A one-dimensional cluster ABCD with contact forces

The real line holds one particle A of mass 1, one particle B of mass 5, one particle C of mass 2 and a fixed centre D. H = Σpᵢ²/2mᵢ + Σgᵢⱼδ(xᵢ − xⱼ) over six pairs (ħ = 1), where g(AB) = −2, g(AC) = −4, g(AD) = −3, g(BC) = −1, g(BD) = −4 and g(CD) = −2. Is ABCD stable, and where is the bottom E of its spectrum?

Decimal bounds, including those on the margin of stability, are rounded outwards (lower ones down, upper ones up). Percentages come from the printed bounds.

A pair of reduced mass μ has the cusp exp(−κ|x|), with κ = −μg: κ(AB) = 2 × 5/6 = 5/3, κ(AC) = 4 × 2/3 = 8/3, κ(AD) = 3 × 1 = 3, κ(BC) = 1 × 10/7 = 10/7, κ(BD) = 4 × 5 = 20 and κ(CD) = 2 × 2 = 4. So AB is bound at −½ × 5/3 × 2 = −5/3, AC is bound at −½ × 8/3 × 4 = −16/3, AD is bound at −½ × 3 × 3 = −9/2, BC is bound at −½ × 10/7 × 1 = −5/7, BD is bound at −½ × 20 × 4 = −40 and CD is bound at −½ × 4 × 2 = −4.

Share each particle's kinetic energy equally among its attractive pairs (three for A, three for B, three for C), which then have reduced masses μ(AB) = 5/2, μ(AC) = 2, μ(AD) = 3, μ(BC) = 30/7, μ(BD) = 15 and μ(CD) = 6. That gives E ≥ −Σμg²/2 = −2361/14 ≥ −168.6429.

Barta: E is at least the least Hψ/ψ of any positive ψ. The product ψ of the six cusps cancels every δ, and decays in each gap at the rate a = Σκ of the pairs spanning it. With vᵢ = −∂ᵢ ln ψ/mᵢ, the twelve orderings up to reflection have
ordering | a | v | Hψ/ψ = −Σ½mv² | probability, rounded to sum to 1
ABCD | 22/3, 569/21, 27 | −22/3, −83/21, 1/21, 0 | −1187/18 | 0.0449
ABDC | 22/3, 569/21, 170/21 | −22/3, −83/21, 0, 85/21 | −10373/126 | 0.1497
ACBD | 22/3, 212/21, 27 | −22/3, −29/21, −71/21, 0 | −7229/126 | 0.1204
ACDB | 22/3, 212/21, 485/21 | −22/3, −29/21, 0, 97/21 | −10349/126 | 0.1408
ADBC | 22/3, 85/3, 170/21 | −22/3, 0, 85/21, 85/21 | −10613/126 | 0.1431
ADCB | 22/3, 85/3, 485/21 | −22/3, 0, 55/21, 97/21 | −10973/126 | 0.0502
BACD | 485/21, 569/21, 27 | −97/21, −4, 1/21, 0 | −7729/126 | 0.0142
BADC | 485/21, 569/21, 170/21 | −97/21, −4, 0, 85/21 | −1399/18 | 0.0475
BCAD | 485/21, 85/3, 27 | −97/21, −55/21, 4/3, 0 | −7697/126 | 0.0136
BDAC | 485/21, 212/21, 170/21 | −97/21, 0, 2, 85/21 | −1291/18 | 0.1276
CABD | 170/21, 212/21, 27 | −85/21, −2, −71/21, 0 | −5917/126 | 0.1091
CBAD | 170/21, 85/3, 27 | −85/21, −85/21, 4/3, 0 | −7337/126 | 0.0389
The least value, in ADCB, proves E ≥ −10973/126 ≥ −87.0874. The probabilities go as 1/Πa, and averaging with their unrounded values gives E ≤ −72.1150.

The v need not be a gradient. Squaring ∂ᵢ + mᵢvᵢ proves E ≥ −max Σ½mv² whenever the separation speeds of two neighbours, before and after their exchange, add up to at least −2g: 4 for AB, 8 for AC, 6 for AD, 2 for BC, 8 for BD and 4 for CD. The centre D keeps v = 0. The optimum rounds to this, with v reversed and negated in mirror images.
ordering | v | Σ½mv²
ABCD | −7.72, −4.16, −0.54, 0 | 73.3548
ABDC | −6.67, −3.96, 0, 3.46 | 73.42005
ACBD | −7.95, −2.22, −3.84, 0 | 73.39365
ACDB | −7.37, −1.74, 0, 4.16 | 73.45005
ADBC | −5.9, 0, 4.04, 3.9 | 73.419
ADCB | −6.31, 0, 2.26, 4.4 | 73.41565
BACD | −5.02, −4.58, −0.24, 0 | 73.5468
BADC | −4.63, −3.34, 0, 3.76 | 73.30765
BCAD | −4.98, −3.35, 0.31, 0 | 73.27155
BDAC | −4.23, 0, 2.66, 5.03 | 73.57095
CABD | −5.66, −3.39, −3.77, 0 | 73.3139
CBAD | −4.85, −4.48, −0.1, 0 | 73.7035
In ABDC, for instance, AB has 2.71 + 1.29 = 4 with BADC, BD has 3.96 + 4.04 = 8 with ADBC and DC has 3.46 + 0.54 = 4 with ABCD. Hence E ≥ −73.7035.

For an upper bound, let the rate in a gap depend freely on the two groups that it separates: a = 6.9 for A–BCD, 22.6 for B–ACD, 8.4 for C–ABD, 28.9 for D–ABC, 26.8 for AB–CD, 11 for AC–BD and 28.5 for AD–BC.
ordering | probability | v | Σ½mv² | contacts Σga
ABCD | 0.0467 | −6.9, −3.98, −1.05, 0 | 64.51 | −13.8 − 26.8 − 57.8 = −98.4
ABDC | 0.1607 | −6.9, −3.98, 0, 4.2 | 81.05 | −13.8 − 107.2 − 16.8 = −137.8
ACBD | 0.1138 | −6.9, −2.05, −3.58, 0 | 60.05 | −27.6 − 11 − 115.6 = −154.2
ACDB | 0.1455 | −6.9, −2.05, 0, 4.52 | 79.08 | −27.6 − 22 − 90.4 = −140
ADBC | 0.1511 | −6.9, 0, 4.02, 4.2 | 81.85 | −20.7 − 114 − 8.4 = −143.1
ADCB | 0.0562 | −6.9, 0, 2.95, 4.52 | 83.58 | −20.7 − 57 − 22.6 = −100.3
BACD | 0.0143 | −4.52, −4.2, −1.05, 0 | 61.00 | −45.2 − 107.2 − 57.8 = −210.2
BADC | 0.0491 | −4.52, −4.2, 0, 4.2 | 77.54 | −45.2 − 80.4 − 16.8 = −142.4
BCAD | 0.0134 | −4.52, −2.95, −0.4, 0 | 59.86 | −22.6 − 114 − 86.7 = −223.3
BDAC | 0.1196 | −4.52, 0, 2.6, 4.2 | 72.10 | −90.4 − 33 − 33.6 = −157
CABD | 0.0935 | −4.2, −2.6, −3.58, 0 | 53.06 | −33.6 − 22 − 115.6 = −171.2
CBAD | 0.0361 | −4.2, −4.02, −0.4, 0 | 58.12 | −8.4 − 57 − 86.7 = −152.1
The unrounded entries give E ≤ −72.5745, and sums of 3, 8 and 24 such functions give −72.6684, −72.8526 and −72.9636 (0.84 s).

Against E ≤ −72.9636, relative gaps are 131% for shared kinetic energy, 19% for Barta and 0.64% for the unrounded v, whose bound is −73.4309 (30 ms). Uncertified, the optimum's multipliers (and the trial state) give probability 0.183 (0.171) to ABDC, 0.173 (0.161) to ADBC and 0.150 (0.147) to ACDB, the trial state's three likeliest orderings, while ⟨δ⟩ is 5.15 (5.02) for AB, 4.57 (4.44) for AC, 5.62 (5.53) for AD, 5.77 (5.74) for BC, 20.61 (20.59) for BD and 6.60 (6.68) for CD.

The same bound on the fragments gives thresholds of at least −51.2366 for C + ABD, at least −48.0220 for A + BCD, −136/3 for AC + BD, at least −19.5398 for B + ACD, at least −9.9850 for D + ABC, −17/3 for AB + CD and −73/14 for AD + BC. So ABCD is stable, by at least 21.7270, or about 30% of |E|.